An electron and a repulsive charge in a disc with a magnetic field and a flux line: hypervirial bounds

In effective atomic units, H = ½(−i∇ + A)² + 1/r acts in the 2D continuum region r < 10, with ψ = 0 at r = 10. The vector potential A_φ = 0.025r + 0.25/r describes a uniform field B = 0.05 and a line of 0.25 flux quanta at the centre. States go as e^(imφ). The wave function is regular at r = 0. Use moments of the density to locate E, the lowest level with m = −3, and its force on the wall at r = R = 10, meaning −∂E/∂R at fixed potential. Levels are counted within that sector.

Bounds, including intermediate ones, are rounded outwards (lower ones down, upper ones up), and the e at which the search starts is rounded down. Gaps come from the printed numbers.

Here ½(m/r + A_φ)² = 3.78125/r² − 0.06875 + 0.0003125r², so the kinetic energy has angular momentum 11/4. With r = 10x and e = 200E, u = √r × (radial function) obeys −u″ + Qu = eu, where Q = (117/16)/x² + 20/x − 55/4 + (25/4)x². Let ∫u² dx = 1 and w = u′(1)². For g(0) = 0, the commutator with g∂ + ∂g gives ⟨Dg⟩ = g(1)w, where Dg = ½g‴ + 2(e − Q)g′ − Q′g. So
  g = x: w = 2e − 20⟨1/x⟩ + 55/2 − 25⟨x²⟩
  g = x²: w = 4e⟨x⟩ − (117/8)⟨1/x⟩ − 60 + 55⟨x⟩ − (75/2)⟨x³⟩
  g = x³: w = 6e⟨x²⟩ − 105/4 − 100⟨x⟩ + (165/2)⟨x²⟩ − 50⟨x⁴⟩
  g = x⁴: w = 8e⟨x³⟩ − (255/8)⟨x⟩ − 140⟨x²⟩ + 110⟨x³⟩ − (125/2)⟨x⁵⟩
  g = x⁵: w = 10e⟨x⁴⟩ − (57/2)⟨x²⟩ − 180⟨x³⟩ + (275/2)⟨x⁴⟩ − 75⟨x⁶⟩
  g = x⁶: w = 12e⟨x⁵⟩ − (105/8)⟨x³⟩ − 220⟨x⁴⟩ + 165⟨x⁵⟩ − (175/2)⟨x⁷⟩
  g = x⁷: w = 14e⟨x⁶⟩ + (69/4)⟨x⁴⟩ − 260⟨x⁵⟩ + (385/2)⟨x⁶⟩ − 100⟨x⁸⟩
  g = x⁸: w = 16e⟨x⁷⟩ + (525/8)⟨x⁵⟩ − 300⟨x⁶⟩ + 220⟨x⁷⟩ − (225/2)⟨x⁹⟩
If Dg > 0 inside and g(1) ≤ 0, the two sides have opposite signs, so no level has that e. Dg is linear in e, so checking two energies excludes all between. The windows below are placed knowing the levels, from local-energy bounds.

Since 1/r − 0.06875 + 0.0003125r² ≥ 0.0625, and the lowest level without it is at least 0.1844, E ≥ 0.2469. The search therefore starts at e = 49.

g = 7x − 30x² + 245x⁴ − 543x⁵ + 456x⁶ − 135x⁷ has g(1) = 0 and
  x·Dg = e(14x − 120x² + 1960x⁴ − 5430x⁵ + 5472x⁶ − 1890x⁷) + 1195/4 + (3985/2)x − (75675/8)x² − (37999/2)x³ + 119830x⁴ − (709245/4)x⁵ + (190055/2)x⁶ + (29475/2)x⁷ − 39900x⁸ + 13500x⁹.
At e = 49 that is 1195/4 + (5357/2)x − (122715/8)x² − (37999/2)x³ + 215870x⁴ − (1773525/4)x⁵ + (726311/2)x⁶ − (155745/2)x⁷ − 39900x⁸ + 13500x⁹, which stays above 0.77 on 0 < x < 1, coming closest near x = 0.49.
At e = 51 that is 1195/4 + (5413/2)x − (124635/8)x² − (37999/2)x³ + 219790x⁴ − (1816965/4)x⁵ + (748199/2)x⁶ − (163305/2)x⁷ − 39900x⁸ + 13500x⁹, which stays above 0.54 on 0 < x < 1, coming closest near x = 0.74.
This excludes 49 ≤ e ≤ 51.

g = 5x − 7x² − 145x³ + 776x⁴ − 1705x⁵ + 1893x⁶ − 1045x⁷ + 228x⁸ has g(1) = 0 and
  x·Dg = e(10x − 28x² − 870x³ + 6208x⁴ − 17050x⁵ + 22716x⁶ − 14630x⁷ + 3648x⁸) + 19/8 + (17455/4)x − 10620x² − 72135x³ + (2941415/8)x⁴ − (2646695/4)x⁵ + (1101015/2)x⁶ − (283375/2)x⁷ − (230955/2)x⁸ + 104500x⁹ − 25650x¹⁰.
At e = 51 that is 19/8 + (19495/4)x − 12048x² − 116505x³ + (5474279/8)x⁴ − (6124895/4)x⁵ + (3418047/2)x⁶ − (1775635/2)x⁷ + (141141/2)x⁸ + 104500x⁹ − 25650x¹⁰, which stays above 2.3 on 0 < x < 1, coming closest near x = 0.
At e = 52 that is 19/8 + (19535/4)x − 12076x² − 117375x³ + (5523943/8)x⁴ − (6193095/4)x⁵ + (3463479/2)x⁶ − (1804895/2)x⁷ + (148437/2)x⁸ + 104500x⁹ − 25650x¹⁰, which stays above 0.58 on 0 < x < 1, coming closest near x = 0.73.
This excludes 51 ≤ e ≤ 52.

g = 11x − 136x² + 722x³ − 2087x⁴ + 3490x⁵ − 3354x⁶ + 1715x⁷ − 361x⁸ has g(1) = 0 and
  x·Dg = e(22x − 544x² + 4332x³ − 16696x⁴ + 34900x⁵ − 40248x⁶ + 24010x⁷ − 5776x⁸) + 1769 − 10490x − (105255/8)x² + 252005x³ − (3234595/4)x⁴ + (4844955/4)x⁵ − (7140505/8)x⁶ + (353375/2)x⁷ + 214055x⁸ − 171500x⁹ + (81225/2)x¹⁰.
At e = 72 that is 1769 − 8906x − (418599/8)x² + 563909x³ − (8043043/4)x⁴ + (14896155/4)x⁵ − (30323353/8)x⁶ + (3810815/2)x⁷ − 201817x⁸ − 171500x⁹ + (81225/2)x¹⁰, which stays above 0.31 on 0 < x < 1, coming closest near x = 0.59.
At e = 84 that is 1769 − 8642x − (470823/8)x² + 615893x³ − (8844451/4)x⁴ + (16571355/4)x⁵ − (34187161/8)x⁶ + (4387055/2)x⁷ − 271129x⁸ − 171500x⁹ + (81225/2)x¹⁰, which stays above 1 on 0 < x < 1, coming closest near x = 0.52.
This excludes 72 ≤ e ≤ 84.

Local-energy bounds show that the lowest level is the only one between e = 52 and 72, with the next Δ ≈ 59.1 higher. For each degree of g, linear programs extend chains of excluded windows inwards from those two values until the steps become small, each aimed part of the way to the known level and checked exactly. On what is left, any g with g(1) = 1 puts w between the extremes of Dg.
degree | new windows | e ≥ | e ≤ | gap/Δ | w ≥ | w ≤ | seconds
4 | 0 | 52 | 72 | 0.34 | 87 | 128 | 0.06
6 | 0 | 52 | 72 | 0.34 | 89 | 128 | 0.08
8 | 9 | 53.3 | 60.2 | 0.12 | 92 | 105 | 0.3
10 | 11 | 56.7 | 58.6 | 0.032 | 98.4 | 102.1 | 0.4
12 | 14 | 57.06 | 57.19 | 0.0022 | 99.12 | 99.37 | 0.6
14 | 14 | 57.1348 | 57.1415 | 1.1e-4 | 99.267 | 99.281 | 0.8
16 | 14 | 57.13765 | 57.13799 | 5.8e-6 | 99.27323 | 99.27388 | 1
The best of these give 0.2856882 ≤ E ≤ 0.2856900, and the force w/(2R³) = w/2000 lies between 0.04963661 and 0.04963694.

The eigenfunction has e ≈ 57.14, ⟨1/x⟩ ≈ 1.515, ⟨x⟩ ≈ 0.6870 and ⟨x²⟩ ≈ 0.4880 (uncertified), so the first relation reads w ≈ 114.28 − 30.30 + 27.50 − 12.20 ≈ 99.3.